Temple and Schur bounds for Fe₃ as a sulfide-bridged linear trimer

Sites 1, 2 are Fe³⁺ (s = 5/2); site 3 is Fe²⁺ (s = 2). H = Σ J Sᵢ·Sⱼ over 3 bonds (model values, cm⁻¹):
J = 350 on 1–2
J = 250 on 1–3
J = 150 on 2–3
Bound E(S), the lowest energy of total spin S, and find the ground state's spin.

Bounds are rounded outwards (lower ones down, upper ones up), and the terms of Schur's sum are rounded up. Errors and differences come from the printed numbers.

With S(…) summing spins, H is H₀ = 350 S₁·S₂ + 150 S(1,2)·S₃ plus V = 100 S₁·S₃. If S(1,2) has spin a, H₀ has Kambe's levels ε = 100 a(a+1) + 75 S(S+1) − 3512.5. Also 100 S₁·S₃ ≥ −100×2×(5/2 + 1) = −700.

By Weyl, a sector's nth level is at least its nth ε − 700; ρ is this bound for n = 2. Its first Kambe state has ⟨H⟩ = η ≥ E, where each bond of V adds J × projection factors × the dot product of the groups it joins. V's squared elements w to other states follow from 6j symbols, and only nonzero ones are listed. Temple gives E ≥ η − Σw/(ρ − η) if η < ρ. The Schur complement gives E ≥ L if L < ρ and Σ w/(ε − 700 − L) ≤ η − L.

S = 1, 3 multiplets: a = 1 at ε = −3162.5, 2 at −2762.5, 3 at −2162.5.
  η = −3162.5 + 100×(1/2)×(−3) = −3312.5, and ρ = −3462.5.
  To a = 2 at −2762.5: w = 100²×24/5 = 48000
  Temple fails, as η ≥ ρ.
  Schur: L = −3620 works, as 48000/157.5 ≤ 304.77 ≤ 307.5.

S = 0, 1 multiplet: a = 2 at ε = −2912.5.
  η = −2912.5 + 100×(1/2)×(−6) = −3212.5, which is E.

S = 2, 5 multiplets: a = 0 at ε = −3062.5, 1 at −2862.5, 2 at −2462.5, 3 at −1862.5, …
  η = −3062.5 + 0 = −3062.5, and ρ = −3562.5.
  To a = 1 at −2862.5: w = 100²×35/2 = 175000
  Temple fails, as η ≥ ρ.
  Schur: L = −3800 works, as 175000/237.5 ≤ 736.9 ≤ 737.5. Weyl's −3762.5 is better.

Diagonalization certifies −3435.1 ≤ E(1) ≤ −3435.0. Errors from that upper end, relative to η − E ≈ −3312.5 + 3435 = 122.5, with Schur and Ritz keeping the lowest Kambe states exactly:
  Weyl: ≥ −3862.5 (349%)
  1 state: ≥ −3620 (151%), ≤ −3312.5 (100%)
  2 states: ≥ −3439.0 (3.3%), ≤ −3428.0 (5.7%)
Second-order perturbation theory, −3312.5 − 48000/400 ≈ −3432.5, is too high by 2.0% of η − E.

For other spins Weyl gives E(3) ≥ −3112.5 from a = 1, E(4) ≥ −2112.5 from a = 2, E(5) ≥ −762.5 from a = 3, and no less for the rest. That leaves S = 1 and 2 open. With every sector diagonalized, E(2) ≤ −3475 and any other spin has E ≥ −3435.1, so 2 is lowest, by at least 39.9 cm⁻¹.